Ground-space overlaps and the gap of a qutrit chain with a matrix-product ground state

On an infinite chain with the states |0⟩, |1⟩, |2⟩, Ω has amplitudes ⋯A(s₁)A(s₂)⋯, where
A(0) = [[1,1], [0,0]]
A(1) = [[1,1], [1,0]]
A(2) = [[1,−1], [−1,−1]]
In H = Σhᵢ, each h projects 2 adjacent sites on the kernel of their density matrix in Ω. Bound the bulk gap Δ.

All bounds are rounded outwards (lower ones down, upper ones up). Percentages come from the printed bounds.

The entries of A(s₁)A(s₂) give the 2-site states that occur in Ω:
(1,1): |00⟩ + 2|01⟩ + |10⟩ + 2|11⟩ + |20⟩ + 2|22⟩
(1,2): |00⟩ + |01⟩ − 2|02⟩ + |10⟩ + |11⟩ − 2|12⟩ + |20⟩ + |21⟩
(2,1): |10⟩ + |11⟩ + |12⟩ − |20⟩ − 2|21⟩
(2,2): |10⟩ + |11⟩ − |12⟩ − |20⟩ − |21⟩ + 2|22⟩
They span 4 of 9 dimensions. Products of length 2 span all 2×2 matrices and 3 sites have exactly 4 zero-energy states. So on any longer stretch those differ only by their end indices, and Ω is the infinite chain's only one.

Lower bounds. Let εₘ be the least nonzero level of m consecutive terms with open ends. Terms more than 1 apart commute, so their products are ≥ 0, and ‖h‖ ≤ 1. Squaring the block and adding its translates, as Knabe did, then gives Δ ≥ (mεₘ − 1)/(m − 1), which no length below makes positive. A semidefinite program also finds a γ for which H² − γH splits into positive m-term pieces and positive distant products, so Δ ≥ γ.
m | largest matrix | εₘ ≥ | unknowns in the program | γ | seconds
2 | 27 | 0.1752 | 15 | 0.0224 | 0.02
3 | 81 | 0.1329 | 276 | 0.0411 | 0.1
4 | 243 | 0.1043 | 3003 | 0.04243 | 10
5 | 729 | 0.0869 | – | not run | 0.6

The transfer map E(X) = ΣA(s)XA(s)ᵀ is [[3,1,1,3], [0,−1,2,1], [0,2,−1,1], [2,1,1,1]] on X₁₁,X₁₂,X₂₁,X₂₂. From (x + 3)(x + 1)(x − 1)(x − 5) = 0 its top eigenvalue is λ = 5, with left eigenvector L = [[2,1], [1,2]] and right R = [[7,1], [1,4]]. The next in modulus is −3, so the correlation length is 1.96.

Inner products of n-site ground states are entries of Eⁿ:
E²: [[15,7,7,14], [2,6,−3,2], [2,−3,6,2], [8,4,4,9]]
E³: [[73,36,36,73], [10,−8,19,11], [10,19,−8,11], [42,21,21,41]]
E⁴: [[365,182,182,364], [52,67,−14,52], [52,−14,67,52], [208,104,104,209]]
E⁵: [[1823,911,911,1823], [260,9,252,261], [260,252,9,261], [1042,521,521,1041]]
They fix δ = ‖G_XY G_YZ − G_XYZ‖, where G projects on the zero-energy states of adjacent stretches X, Y, Z. Following Fannes, Nachtergaele and Werner, cover the chain by blocks XY of m terms, s = |X| = |Z| sites apart. Each is at least εₘ(1 − G), and those projectors add up to an operator with gap at least 1 − 2δ. Averaging over the s placements gives Δ ≥ (s/m)εₘ(1 − 2δ):
2+1+2 sites: δ ≤ 0.83, no bound
2+2+2 sites: δ ≤ 0.409, Δ ≥ (2/3)·0.1329·0.182 ≥ 0.0161
3+2+3 sites: δ ≤ 0.441, Δ ≥ (3/4)·0.1043·0.118 ≥ 0.00923
3+3+3 sites: δ ≤ 0.277, Δ ≥ (3/5)·0.0869·0.446 ≥ 0.0232
Nachtergaele's martingale method instead sorts an excitation by the leftmost site Z at which it leaves the ground space. If YZ has n sites and m terms, X is infinite and δ√n < 1, then Δ ≥ εₘ(1 − δ√n)²/m:
∞+2+1 sites: δ ≤ 0.374, δ√3 ≤ 0.648, Δ ≥ 0.1752·0.352²/2 ≥ 0.0108
∞+3+1 sites: δ ≤ 0.237, δ√4 ≤ 0.474, Δ ≥ 0.1329·0.526²/3 ≥ 0.0122
∞+4+1 sites: δ ≤ 0.138, δ√5 ≤ 0.309, Δ ≥ 0.1043·0.691²/4 ≥ 0.0124
∞+5+1 sites: δ ≤ 0.0833, δ√6 ≤ 0.205, Δ ≥ 0.0869·0.795²/5 ≥ 0.0109

One site has density matrix [[26,34,−7], [34,56,−17], [−7,−17,38]]/120. A single mode Σₓe^(ikx)(Oₓ − ⟨O⟩)Ω is orthogonal to Ω, so Δ is at most its energy f/S, where f and S are the Fourier sums over all x of ⟨O₀†HOₓ⟩ and of the connected Cₓ = ⟨O₀†Oₓ⟩. Cₓ and S come from unrounded values:
O | ⟨O⟩ | C₀, C₁, C₂ | f | k | S | Δ ≤
|0⟩⟨0| | 13/60 | 611/3600, −13/3600, −13/3600 | 0.247 − 0.0358 cos k | π/3 | 923/5425 | 1.35
|0⟩⟨1| | 17/60 | 0.386, 89/3600, −0.00794 | 0.552 + 0.122 cos k | 2π/3 | 0.376 | 1.31
|0⟩⟨2| | −7/120 | 0.313, −0.0201, 0.0326 | 0.3915 + 0.002348 cos k | π | 0.4952 | 0.786
|1⟩⟨0| | 17/60 | 491/3600, 89/3600, −0.00794 | 0.180 + (863/9750) cos k | 2π/3 | 0.126 | 1.08
|1⟩⟨1| | 7/15 | 56/225, 7/450, −7/2250 | 0.3517 + 0.03154 cos k | π/3 | 413/1550 | 1.38
|1⟩⟨2| | −17/120 | 0.297, −0.0617, 0.0746 | 0.2752 + 0.02715 cos k | π | 0.7653 | 0.325
|2⟩⟨0| | −7/120 | 0.213, −0.0201, 0.0326 | 0.066898 + 0.030383 cos k | π | 0.39521 | 0.0924
|2⟩⟨1| | −17/120 | 0.447, −0.0617, 0.0746 | 0.1486 + 0.05368 cos k | π | 0.9153 | 0.104
|2⟩⟨2| | 19/60 | 779/3600, 43/720, −37/3600 | 0.1547 + 0.06515 cos k | π/2 | 307/1300 | 0.656
Optimizing a plane wave of one tensor that replaces the A's on 1, 2, 3, 4, 5 sites (8, 24, 72, 216, 648 parameters, 2 s) gives Δ ≤ 0.04320, 0.04293, 0.04289, 0.04288, 0.04288 at k = π.

So 0.04243 ≤ Δ ≤ 0.04288, a width of 1.0% of the upper bound. Overlapping blocks reach 54% of the upper bound, and the martingale method 29%.